Four electrons in a box with a barrier, in one dimension

Four electrons (ħ = m = 1) move in the continuum between hard walls at x = ±6, in the potential v(x) = 4χ[0.5, 1.5], where χ is 1 on its interval and 0 elsewhere. They have the softened Coulomb repulsion w(r) = 1/√(r² + 0.0625). E is the lowest singlet, and E′ the lowest triplet.

Bounds, including those on w, one-electron levels and Onsager's cost, are rounded outwards (lower ones down, upper ones up). Gaps come from the printed numbers.

The lowest one-electron levels are:
orbital | free wavenumber | energy to first order in v | certified at least
1 | (1/12)π | 0.034 + 0.619 | 0.104
2 | (1/6)π | 0.137 + 0.174 | 0.209
3 | (1/4)π | 0.308 + 0.333 | 0.419
4 | (1/3)π | 0.548 + 0.471 | 0.830
5 | (5/12)π | 0.857 + 0.120 | 0.942
6 | (1/2)π | 1.234 + 0.546 | 1.659
7 | (7/12)π | 1.679 + 0.181 | 1.864
Dropping w gives E ≥ 2 × 0.104 + 2 × 0.209 = 0.626, and w ≥ w(12) ≥ 0.083 for each of six pairs raises that to 1.124.

Onsager: w is positive definite, so the four electrons with countercharges 0.5, 0.6, 0.5 and 0.5 at −4.25, −1.25, 2.75 and 4.5 have energy ≥ 0, self-terms included. In place of their repulsion, v gains 0.5w(|x + 4.25|) + 0.6w(|x + 1.25|) + 0.5w(|x − 2.75|) + 0.5w(|x − 4.5|), at a cost of ½(4 + 0.5² + 0.6² + 0.5² + 0.5²)w(0) + 0.25w(1.75) + 0.3w(3) + 0.3w(4) + 0.3w(5.75) + 0.25w(7) + 0.25w(8.75) ≤ 10.653. The new levels give E ≥ 2 × 1.330 + 2 × 1.799 − 10.653 = −4.395, worse than dropping w.

A preliminary trial state gives E ≤ 3.17. Bazley's inequality w ≥ P[P(w + c)⁻¹P]⁻¹P − c holds for any projection P and shift c > 0. If P keeps the orbital products with energy under the cutoff 3.17 + 6c, all others stay at or above 3.17, and a finite matrix gives the bound. Projected singly, the pairs in the orbitals (1,1,2,2), even or odd under exchange, would trade means for harmonic means:
pair | number | ⟨w⟩ | 1/⟨1/(w + 0.15)⟩ − 0.15
(1,1) even | 1 | 1.207 | 0.739
(1,2) odd | 3 | 0.177 − 0.001 ≈ 0.176 | 0.168
(1,2) even | 1 | 0.177 + 0.001 ≈ 0.178 | 0.168
(2,2) even | 1 | 1.494 | 0.988
First order is about 0.626 + 1.207 + 3 × 0.176 + 0.178 + 1.494 ≈ 4.033. The cutoff 4.07 keeps 165 singlets and gives 3.089. The best trial state's main configurations in the first eight orbitals have these uncertified weights.
orbitals | energy | in that matrix's lowest state | in the best trial state
(1,1,2,2) | 2 × 0.104 + 2 × 0.209 = 0.626 | 0.5574 | 0.5076
(2,2,3,3) | 2 × 0.209 + 2 × 0.419 = 1.256 | 0.1785 | 0.1746
(1,1,4,4) | 2 × 0.104 + 2 × 0.830 = 1.868 | 0.0763 | 0.0941
(1,2,2,5) | 0.104 + 2 × 0.209 + 0.942 = 1.464 | 0.0741 | 0.0731
(1,1,2,7) | 2 × 0.104 + 0.209 + 1.864 = 2.281 | 0.0275 | 0.0361
(3,3,4,4) | 2 × 0.419 + 2 × 0.830 = 2.498 | 0.0208 | 0.0322
(1,4,4,5) | 0.104 + 2 × 0.830 + 0.942 = 2.706 | 0.0089 | 0.0138
all others | – | 0.0565 | 0.0685

Rayleigh–Ritz gives upper bounds, and gaps are relative to w's effect, 2.51.
c | cutoff | states | lower | upper | gap | time
0.15 | 4.07 | 165 | 3.089 | 3.149 | 2.4% | 60 ms
0.5 | 6.17 | 443 | 3.108 | 3.138 | 1.2% | 0.14 s
1 | 9.17 | 1127 | 3.119 | 3.134 | 0.60% | 0.73 s
So 3.119 ≤ E ≤ 3.134. The trial state has ⟨Σw⟩ ≈ 1.95 and largest natural occupations 1.677, 1.495, 0.482, 0.308.

The same method encloses the other states.
state | bound without w | main orbitals and weight | lower | upper | minus E
lowest triplet | 0.836 | (1,2,2,3), 74% | 3.157 | 3.170 | [0.023, 0.051]
lowest quintet | 1.562 | (1,2,3,4), 93% | 3.3146 | 3.3162 | [0.1806, 0.1972]
The ratio of the quintet's excitation energy to the triplet's lies in [3.5, 8.6].

Other repulsions give:
w | E | E′ − E
0.1/√(r² + 0.0625) | [0.9532, 0.9566] | [0.1856, 0.1939]
0.25/√(r² + 0.0625) | [1.395, 1.407] | [0.158, 0.186]
0.5/√(r² + 0.0625) | [2.032, 2.063] | [0.072, 0.129]
1.5/√(r² + 0.0625) | [4.039, 4.052] | [0, 0.031]